Band minimum with Rashba spin–orbit coupling, in a square lattice with plane group p4mm

A spin-½ particle in the infinite plane has H = p² + p₁σy − p₂σx + V, where p₁ and p₂ are the components of −i∇ along ∇x and across it (on the side of ∇y), and

V = −0.5 C₁ − 0.3 C₂ − 0.5 C₃
C₁ = cos x + cos y
C₂ = cos 2x + cos 2y
C₃ = cos 2x cos 2y

Lengths are in units of a/2π and energies of (2πħ/a)²/2m, for a square of side a. Reciprocal vectors G = (h, j) have integer entries, and |G|² = h² + j². Bound its least energy E₁ over all Bloch vectors.

Bounds are rounded outwards (lower ones down, upper ones up), and squared distances are rounded up. Percentages come from the printed numbers.

Term by term, V ≥ v = −(0.5×2 + 0.3×2 + 0.5×1) = −2.1. First bound E₀, the least energy of p² + V, whose eigenfunction is positive and so fully symmetric.

function | t = p² | mean square
f₁ = 1 | 0 | 1
f₂ = cos x + cos y | 1 | 1
f₃ = cos x cos y | 2 | 1/4
f₄ = cos 2x + cos 2y | 4 | 1
f₅ = cos 2x cos y + cos x cos 2y | 5 | 1/2
f₆ = cos 2x cos 2y | 8 | 1/4
f₇ = cos 3x + cos 3y | 9 | 1
f₈ = cos 3x cos 2y + cos 2x cos 3y | 13 | 1/2

C₁f₁ = f₂
C₂f₁ = f₄
C₃f₁ = f₆
Vf₁ = −0.5 f₂ − 0.3 f₄ − 0.5 f₆
C₁f₂ = f₁ + 2 f₃ + (1/2) f₄
C₂f₂ = (1/2) f₂ + f₅ + (1/2) f₇
C₃f₂ = (1/2) f₅ + (1/2) f₈
Vf₂ = −0.5 f₁ − 0.15 f₂ − f₃ − 0.25 f₄ − 0.55 f₅ − 0.15 f₇ − 0.25 f₈

Orthogonal to f₁ and f₂, p² + V ≥ t + v ≥ 2 − 2.1 = −0.1. So E = −0.494 is a lower bound if the Schur complement of p² + V − E on f₁ and f₂ is nonnegative. Each other function lowers that by at most the product of its couplings over t + v − E, which leaves [[a, b], [b, c]], with
a = 0.494 − 0.09/2.394 − 0.0625/6.394 ≥ 0.4466
c = 1.344 − 0.25/0.394 − 0.0625/2.394 − 0.15125/3.394 − 0.0225/7.394 − 0.03125/11.394 ≥ 0.633
|b| = |−0.5 − 0.075/2.394| ≤ 0.5314
As a > 0 and ac ≥ b², E₀ ≥ −0.494. From above, f₁ + u f₂ has energy (−u + 0.85 u²)/(1 + u²), and u = 0.46 gives E₀ ≤ −0.231. More functions give −0.3171 ≤ E₀ ≤ −0.3170.

Without V the least energy is min [p² − |p|] = −0.25, so E₁ ≥ −2.350. Multiplying the minimizing spinor plane wave by that eigenfunction gives E₁ ≤ E₀ − 0.25 ≤ −0.567. Completing squares, H = (p₁ + 0.5σy)² + (p₂ − 0.5σx)² − 0.5 + V. A gauge field, even a matrix one, can't bring the kinetic energy below that of the spinor's modulus, so this diamagnetic inequality gives E₁ ≥ E₀ − 0.5 ≥ −0.818. Or give a share s of p² to the spin terms and the rest to V, and add the two parts' least energies. These rows include the best of s = 0.1, 0.2, …, 0.9:

s | spin part ≥ | lattice part ≥ | E₁ ≥
0.3 | −0.834 | −0.451 | −1.285
0.5 | −0.500 | −0.604 | −1.104
0.7 | −0.358 | −0.854 | −1.212

V's symmetries, with the spin turned to match, and time reversal leave 1/8 of the zone, a triangle with corners Γ = (0, 0), X = (1/2, 0) and M = (1/2, 1/2). Keep 138 spinor waves, and use H ≥ p² − |p| − 2.1 on the rest, with |p| ≥ |G| − max |k|, in a Schur complement at energy 0.5, to get a lower matrix. Cut the domain into cells, and let μ be the lower matrix's least eigenvalue at k, which is at most the lowest band there. For any point c, μ − |k − c|² is concave in k, so its least value at the corners bounds the whole cell. With rounded entries, eight triangles give E₁ ≥ −0.714:

corners | μ there | c | squared distance to c | least difference
Γ, (1/4, 0), (1/4, 1/4) | −0.626, −0.659, −0.685 | (0.19, 0.18) | 0.069, 0.036, 0.009 | −0.695
(1/4, 0), X, (1/4, 1/4) | −0.659, −0.674, −0.685 | (0.36, 0.14) | 0.032, 0.040, 0.025 | −0.714
(1/4, 1/4), (3/8, 1/8), (1/2, 1/4) | −0.685, −0.682, −0.701 | (0.41, 0.25) | 0.026, 0.017, 0.009 | −0.711
(1/4, 1/4), (1/2, 1/4), (3/8, 3/8) | −0.685, −0.701, −0.706 | (0.41, 0.3) | 0.029, 0.011, 0.007 | −0.714
(3/8, 1/8), X, (1/2, 1/4) | −0.682, −0.674, −0.701 | (0.5, 0.18) | 0.019, 0.033, 0.005 | −0.707
(3/8, 3/8), (1/2, 1/4), (1/2, 3/8) | −0.706, −0.701, −0.709 | (0.45, 0.34) | 0.007, 0.011, 0.004 | −0.713
(3/8, 3/8), (1/2, 3/8), (7/16, 7/16) | −0.706, −0.709, −0.709 | (0.45, 0.39) | 0.006, 0.003, 0.003 | −0.712
(7/16, 7/16), (1/2, 3/8), M | −0.709, −0.709, −0.707 | (0.49, 0.43) | 0.003, 0.004, 0.005 | −0.713

Ritz's value at (7/16, 7/16) gives E₁ ≤ −0.708751. The slack is the distance to the best upper bound, as a share of E₀ − E₁ ≈ 0.392. Now bisect the worst cell repeatedly, each half keeping its parent's bound if that is better. Here the corner values and distances aren't rounded.

method | E₁ ≥ | slack | time
diamagnetic | −0.818 | 28% | –
sharing, s = 0.5 | −1.104 | 101% | –
one triangle | −0.795 | 22% | 19 ms
eight triangles | −0.7121 | 0.85% | 0.2 s
30 triangles | −0.70906 | 0.079% | 0.8 s
120 triangles | −0.708798 | 0.012% | 3.1 s

So −0.708798 ≤ E₁ ≤ −0.708751. At Γ the band is at least −0.626, so the minimum isn't there. The spin terms gain between 1.56 and 1.57 times what they do without V. At other couplings:

spin–orbit terms times | E₀ − E₁ | without V | a near-best k
0.5 | [0.095, 0.096] | 0.063 | (0.21, 0.21)
1 | [0.391, 0.392] | 0.250 | (0.44, 0.44)
1.5 | [0.807, 0.808] | 0.563 | (0.41, 0.41)